A sum of squares for a compass model in a field on an infinite chain with second-neighbour bonds

Each site has a spin ½ with Pauli matrices X, Y, Z, and a string is a product of these. H is the sum of h over all shifts of the site numbers. Enclose the ground-state energy per site, e₀, for
  (a) h = −Z₁Z₂ − 2X₁X₃ − 2X₁ − Z₁
  (b) h = −X₁X₂ − Z₁Z₃ − 2Y₁

Bounds are rounded outwards (lower ones down, upper ones up). Unless stated otherwise, percentages come from the rounded numbers as printed.

(a) Giving each term its own lowest eigenvalue, e₀ ≥ −6. The aim is to write the energy as a constant plus squares A†A, whose means cannot be negative. H is unchanged by shifts. Average the ground state over them, and write ≃ between operators that then have equal means. In A†A, two strings with real coefficients leave a cross term only if they commute, and a relative factor i reverses that. Take
  A₁ = 7 − 7X₃ − 4Z₃ − Z₁Z₃
    A₁² = 115 − 98X₃ − 56Z₃ − 14Z₁Z₃ + 8Z₁ ≃ 115 − 98X₁ − 48Z₁ − 14Z₁Z₃
  A₂ = 10 − Z₁Z₂ − Z₂Z₃ − 4X₂X₄ − 5X₂ − 2Z₂
    A₂² = 147 − 20Z₁Z₂ − 20Z₂Z₃ − 80X₂X₄ − 100X₂ − 40Z₂ + 2Z₁Z₃ + 4Z₁ + 4Z₃ + 40X₄ ≃ 147 − 40Z₁Z₂ − 80X₁X₃ − 60X₁ − 32Z₁ + 2Z₁Z₃
Let W = A₁² + 6A₂², and compare it with the energy term by term:
operator | coefficient in W | in 240h
Z₁Z₂ | 6·(−40) = −240 | −240
X₁X₃ | 6·(−80) = −480 | −480
X₁ | −98 + 6·(−60) = −458 | −480
Z₁ | −48 + 6·(−32) = −240 | −240
Z₁Z₃ | −14 + 6·2 = −2 | 0
1 | 115 + 6·147 = 997 | 0
So 240h ≃ W − 997 − 22X₁ + 2Z₁Z₃. As ⟨W⟩ ≥ 0 and no string's mean exceeds 1 in size, e₀ ≥ (−997 − 22 − 2)/240 = −1021/240 ≥ −4.2542.

For an upper bound, take the state (unnormalized, with Z = 1 on ↑), repeated every two sites:
  7|↑↑⟩ + 5|↑↓⟩ + 5|↓↑⟩ + 4|↓↓⟩ on sites 2 and 3, with ⟨X₂⟩ = ⟨X₃⟩ = 22/23, ⟨Z₂⟩ = ⟨Z₃⟩ = 33/115, ⟨Z₂Z₃⟩ = 3/23
A term's mean is the product of its parts' means in the blocks. The terms of h and of its shift by 1 give e₀ ≤ [−(33/115)·(33/115) − 2·(22/23)·(22/23) − 2·(22/23) − 33/115 − 3/23 − 2·(22/23)·(22/23) − 2·(22/23) − 33/115]/2 ≤ −4.1362.

Hence −4.2542 ≤ e₀ ≤ −4.1362, a gap of 2.9% of the trial energy's depth below the spectrum's mean (at 0). A ring of 12 sites gives −4.164 (uncertified). Of the unrounded lower bound's slack in that ring, in shares rounded to add up, the squares in turn hold 36%, 50%, and the leftover terms 14%.

(b) Term by term, e₀ ≥ −4. Average as before. Take
  A₁ = 4 − Z₁Z₃ − 2Y₁ − 8X₂X₃ − 4iZ₁X₂ + 9iX₂Z₃ + 2iZ₂X₄
    A₁†A₁ = 186 − 80Z₁Z₃ − 16Y₁ − 64X₂X₃ + 32Y₁X₂X₃ − 16X₁X₂ − 144Y₃ − 32Y₂X₃X₄ ≃ 186 − 80Z₁Z₃ − 160Y₁ − 80X₁X₂
Let W = A₁†A₁:
operator | in W | in 80h
X₁X₂ | −80 | −80
Z₁Z₃ | −80 | −80
Y₁ | −160 | −160
1 | 186 | 0
So 80h ≃ W − 186. As ⟨W⟩ ≥ 0, e₀ ≥ −2.325.

For an upper bound, start from the state with Y₁ = Y₂ = 1, repeated every two sites. With c = cos θ and s = sin θ, U = exp(iθG/2) has U†PU = cP + i·sPG if P anticommutes with G. Apply U, with all its repeats, in turn for
  G = Z₂X₃, c₁ = 24/25, s₁ = 7/25
  G = X₁Z₂, c₂ = 24/25, s₂ = 7/25
Only products of the fixed strings have nonzero means in the starting state, so ⟨X₁X₂⟩ = c₁s₂ = 168/625, ⟨Z₁Z₃⟩ = c₁s₁c₂s₂ = 28224/390625, ⟨Y₁⟩ = ⟨Y₂⟩ = c₁c₂ = 576/625, ⟨X₂X₃⟩ = s₁c₂ = 168/625, ⟨Z₂Z₄⟩ = 0. The terms of h and of its shift by 1 give e₀ ≤ [−168/625 − 28224/390625 − 2·(576/625) − 168/625 − 2·(576/625)]/2 ≤ −2.1481.

Hence −2.325 ≤ e₀ ≤ −2.1481, a gap of 8.2% of the trial energy's depth below the spectrum's mean (at 0). A ring of 12 sites gives −2.222.